Sums of squares for a spin-½ chain with XIZ and YYX terms

Each site n ∈ ℤ has a spin ½, with Pauli matrices Xₙ, Yₙ, Zₙ, and

H = Σₙ [XₙZₙ₊₂ + 0.5 YₙYₙ₊₁Xₙ₊₂].

Bound the ground-state energy per site, e, by writing H as a constant plus squares.

Bounds are rounded outwards (lower ones down, upper ones up), but values after ≈ are rounded to the nearest. Gaps come from the printed numbers, unless stated otherwise.

Term by term, e ≥ −1.5. Anticommuting terms do better, with a term shared among its translates where that helps: (0.5X₁Z₃ + 0.5Y₂Y₃X₄ + 0.5X₃Z₅)² = 0.75, so e ≥ −√0.75 ≥ −0.867.

A square A†A has a nonnegative mean, and a Pauli string's lies in [−1, 1]. Write ≃ for equality once summed over translates.
A = 5 + 3X₁Z₃ + 3X₃Z₅ + 3Y₂Y₃X₄ has A†A = 52 + 30X₁Z₃ + 30X₃Z₅ + 30Y₂Y₃X₄ ≃ 52 + 60X₁Z₃ + 30Y₁Y₂X₃.
The summand of H is then ≃ (1/60) A†A − 13/15, so e ≥ −13/15 ≈ −0.8667. That does no better than the anticommuting sets.

Matrix-product states of bond dimension χ give e ≤ −0.656 (χ = 2), −0.727 (χ = 4), −0.738 (χ = 8), −0.740 (χ = 16) and −0.741 (χ = 32). The best product state found has −0.500, which puts the correlation energy at about 0.241. Gaps to −0.741 below are fractions of that.

A semidefinite program finds the best squares built from all strings, of limited length, in a window of sites, with leftover terms of H bounded by their size:

most factors | most sites spanned | window | strings | e ≥ | gap | time
1 | 1 | 4 | 13 | −1.5 | 315% | 0.01 s
1 | 1 | 12 | 37 | −1.5 | 315% | 0.02 s
2 | 2 | 4 | 40 | −1.119 | 157% | 0.02 s
2 | 2 | 10 | 112 | −1.00001 | 107% | 0.3 s
2 | 3 | 6 | 100 | −0.838 | 40% | 0.2 s
3 | 3 | 4 | 112 | −1.113 | 154% | 0.1 s
3 | 3 | 6 | 208 | −0.834 | 39% | 2 s
2 | 3 | 10 | 184 | −0.838 | 40% | 2 s

So −0.834 ≤ e ≤ −0.741. The lower bound comes from the row (3, 3, 6), by a separate certificate that is not printed. The row (2, 3, 6) falls from −0.838 to −0.958 when the squares may not use ZₙZₙ₊₂ anywhere, −0.958 without Yₙ, −0.958 without XₙXₙ₊₂, −0.911 without YₙXₙ₊₂, −0.8661 without YₙXₙ₊₁ and −0.852 without ZₙYₙ₊₂. Dropping ZₙXₙ₊₁ or ZₙYₙ₊₁ alone widens its unrounded gap by under 2%. Other strings, which it uses no more than these, were not tested.

uncertified mean | best row's optimum | trial state
XₙZₙ₊₂ | −0.619 | −0.577
YₙYₙ₊₁Xₙ₊₂ | −0.429 | −0.328